Moment hierarchy for the spin-1/2 Heisenberg model on a six-coordinated tetragonal net, J = (0.5, 1, 0.8)

Spins 1/2 sit on an infinite six-coordinated tetragonal net. Its 3D cell has eight sites (A1 to A8), and A8(0,0,1) is A8 shifted by (0,0,1) cells. Each cell's 24 bonds form three symmetry classes:
class 1, J₁ = 0.5: A1–A2, A1–A5, A2–A6, A3–A4, A3–A7, A4–A8(0,0,1), A5–A6, A7–A8(0,0,1) (making squares)
class 2, J₂ = 1: A1–A2(1,0,0), A1–A5(0,1,0), A2–A6(0,1,0), A3–A4(1,0,0), A3–A7(0,−1,0), A4–A8(0,−1,1), A5–A6(1,0,0), A7–A8(1,0,1) (making squares)
class 3, J₃ = 0.8: A1–A3, A1–A3(0,0,−1), A2–A7, A2–A7(0,0,−1), A4–A5, A4–A5(0,0,1), A6–A8, A6–A8(0,0,1) (making chains)
H = Σ J Sᵢ·Sⱼ counts each bond once, with ħ = 1. Bound the ground-state energy per site, e.

Bounds and proved ranges are rounded outwards (lower ends down, upper ends up), and a tiny safety margin can shift even round values. Gaps and percentages come from the printed numbers.

Let c₁, c₂, c₃ be the means of ⟨S·S⟩ over each class. Then e = 0.5 c₁ + c₂ + 0.8 c₃. Squares give a first bound. Their four-spin terms cancel by S×S = iS, and an unbonded pair is given its extreme S·S.
Let S be A1's spin, and L₁ the sum over A2, A5, L₂ the sum over A2(1,0,0), A5(0,1,0) and L₃ the sum over A3, A3(0,0,−1). For U = −3.04 S − 0.23 L₁ − 0.5 L₂ − 0.38 L₃ + iS×(0.45 L₁ + L₂ + 0.76 L₃) and V = 1.52 + S·(0.45 L₁ + L₂ + 0.76 L₃),
  0 ≤ U†·U + V² = 9.2416 + 5.0929 S·L₁ + 10.16 S·L₂ + 8.0864 S·L₃ + 0.204775 L₁² + 0.905 L₁·L₂ + 0.6878 L₁·L₃ + L₂² + 1.52 L₂·L₃ + 0.5776 L₃².
On average S·L₁ = 2c₁, S·L₂ = 2c₂, S·L₃ = 2c₃, L₁² ≤ 2, L₁·L₂ ≤ 1, L₁·L₃ ≤ 1, L₂² ≤ 2, L₂·L₃ ≤ 1 and L₃² ≤ 2, so 10.1858 c₁ + 20.32 c₂ + 16.1728 c₃ ≥ −15.91915.
Multiplying by 0.04921 gives e ≥ −0.78339 + R, with the remainder R = −0.00125 c₁ + 0.00006 c₂ + 0.00414 c₃ (rounded away from zero). Since c₁ ≤ 1/4, c₂ ≥ −3/4 and c₃ ≥ −3/4, R ≥ −0.00347. So e ≥ −0.7869.

Any state bounds e from above. These repeat a unit along the given cell vectors, perhaps with commuting or disjoint gates on top, so that interval arithmetic can evaluate them on the infinite lattice.
optimized unit | repeated by | e ≤
eight unentangled spins | (1,0,0) (0,1,0) (0,0,1) | −0.575 + 10⁻⁶
eight spins with 24 commuting gates exp(−iθSᶻSᶻ), one a bond, in local axes | (1,0,0) (0,1,0) (0,0,1) | −0.6879
one 16-site cluster | (1,0,0) (0,1,1) (0,1,−1) | −0.6543
one 16-site cluster joined by four 4-site gates | (1,0,0) (0,1,1) (0,1,−1) | −0.6823

The matrix ⟨P†Q⟩ over any list of operators is positive semidefinite in every state. A ground state averaged over symmetries keeps its energy, so entries can be equated under translations and 16 point operations, and many vanish or coincide by spin symmetries and time reversal. Optimizing over the remaining entries, or moments, is a semidefinite program, whose dual certificate is verified in interval arithmetic. The list is centred on A1, with 1 included, and reach is the sum of an operator's sites' distances from the centre, in bonds. For example, with A1, A2, A2(1,0,0) as sites 0 to 2, the matrix's real part, summed over components, includes
P \ Q | S₀ | S₁ | S₂ | iS₀×S₁ | iS₀×S₂
S₀ | 3/4 | c₁ | c₂ | −c₁ | −c₂
S₁ | c₁ | 3/4 | ⟨S₁·S₂⟩ | c₁ | 0
S₂ | c₂ | ⟨S₁·S₂⟩ | 3/4 | 0 | c₂
iS₀×S₁ | −c₁ | c₁ | 0 | 3/8 − (1/2)c₁ | (1/2)⟨S₁·S₂⟩
iS₀×S₂ | −c₂ | 0 | c₂ | (1/2)⟨S₁·S₂⟩ | 3/8 − (1/2)c₂

rung | operators added (how many) | moments | e ≥ | relative gap to −0.6879 | uncertified c₁, c₂, c₃ | seconds
1 | Sᵢ to reach 1 (7) | 14 | −1.7251 | 151% | −0.75, −0.75, −0.75 | <0.1
2 | Sᵢ to reach 2 (29) | 71 | −1.7251 | 151% | −0.75, −0.75, −0.75 | <0.1
3 | Sᵢ·Sⱼ on bonds to reach 3 (36) | 254 | −1.0964 | 59% | −0.48, −0.48, −0.48 | <0.1
4 | Sᵢ×Sⱼ on bonds to reach 1 (6) | 254 | −0.7796 | 13% | −0.29, −0.37, −0.33 | <0.1
5 | rank-2 SᵢSⱼ on bonds to reach 1 (6) | 254 | −0.7795 | 13% | −0.29, −0.37, −0.33 | <0.1
6 | products of spins two steps apart to reach 2 (111) | 1138 | −0.7449 | 8.3% | −0.26, −0.36, −0.31 | 0.7
7 | three-spin products to reach 2 (60) | 1138 | −0.7447 | 8.3% | −0.26, −0.36, −0.31 | 0.9
8 | Sᵢ to reach 3 (81); Sᵢ×Sⱼ on bonds to reach 3 (36); rank-2 SᵢSⱼ on bonds to reach 3 (36); three-spin products to reach 3 (180) | 4202 | −0.7219 | 4.9% | −0.26, −0.35, −0.30 | 23
Rank 2 is the symmetric traceless part of the tensor product, and pairs two steps apart get all three products. Three-spin products live on connected triples, as Sᵢ(Sⱼ·Sₖ) and Sᵢ·(Sⱼ×Sₖ). The levels of a three-arm star require 2c₁ + c₃ ≥ −1.25, but rungs 1, 2 and 3 have −2.25, −2.25 and −1.44. Rung 4 has −0.91. Here and below, a list inherits the bound of any list that it contains, where that is higher than its own solve gave.

Starting from rung 7's −0.7447, each group of operators is either dropped or extended by one shell, and the extensions' gains were used to choose rung 8:
operators | e ≥ if dropped | next reach (how many) | moments | e ≥ if extended
Sᵢ | −0.7448 | 3 (81) | 2264 | −0.7291
Sᵢ·Sⱼ on bonds | −0.7449 | 5 (138) | 2793 | −0.7438
Sᵢ×Sⱼ on bonds | −0.7448 | 3 (36) | 2113 | −0.7293
rank-2 SᵢSⱼ on bonds | −0.7447 | 3 (36) | 2113 | −0.7447
products of spins two steps apart | −0.7774 | not run | – | –
three-spin products | −0.7449 | 3 (180) | 2113 | −0.7292
Dropping products of spins two steps apart costs most, 0.0327 or 58% of that rung's gap. Adding Sᵢ·Sⱼ on bonds gained 0.6287 at first, but only 0.0002 of that is lost by dropping them now.

Rung 8 raises the −0.7869 worked out above to −0.7219, with a separate certificate that isn't printed. So −0.7219 ≤ e ≤ −0.6879, which is 0.1129 to 0.1469 below the unentangled state's −0.575. Quantum Monte Carlo on 1152 sites at temperature 1/40 gives an uncertified −0.6998 ± 0.0001, 65% of the way from the lower bound to the upper. Minimizing and maximizing a mean under rung 7 and e ≤ −0.6879 bounds it too.
symmetry-averaged mean | rung 8, uncertified | best trial state | proved range
c₁ | −0.257 | −0.253 | −0.384 to −0.078
c₂ | −0.351 | −0.327 | −0.455 to −0.226
c₃ | −0.303 | −0.293 | −0.422 to −0.162
S·S on A1–A6 (2 steps) | 0.201 | not run | ≥ −0.068
S·S on A1–A6(1,0,0) (2 steps) | 0.209 | not run | ≥ −0.007
S·S on A1–A8 (3 steps) | −0.206 | not run | −0.436 to 0.150
S·S on A1–A8(1,0,0) (3 steps) | −0.209 | not run | not run
S·S on A1–A4(1,1,0) (4 steps) | 0.210 | not run | not run

At other values of J₁, rung 7 and a state with commuting gates, its repeating unit and angles chosen afresh for each row, give these bounds, beside the rung's uncertified means:
J₁ | e ≥ | e ≤ | relative gap | c₁ | c₂ | c₃ | S·S on A1–A6
−0.1 | −0.6600 | −0.5966 | 11% | 0.15 | −0.39 | −0.32 | 0.19
0.1 | −0.6591 | −0.5971 | 10% | −0.14 | −0.39 | −0.32 | 0.19
0.3 | −0.6965 | −0.6398 | 8.9% | −0.22 | −0.38 | −0.32 | 0.20
0.7 | −0.8003 | −0.7407 | 8.0% | −0.29 | −0.35 | −0.31 | 0.22
0.9 | −0.8617 | −0.7976 | 8.0% | −0.32 | −0.33 | −0.30 | 0.22
1.3 | −0.9982 | −0.9216 | 8.3% | −0.36 | −0.31 | −0.28 | 0.23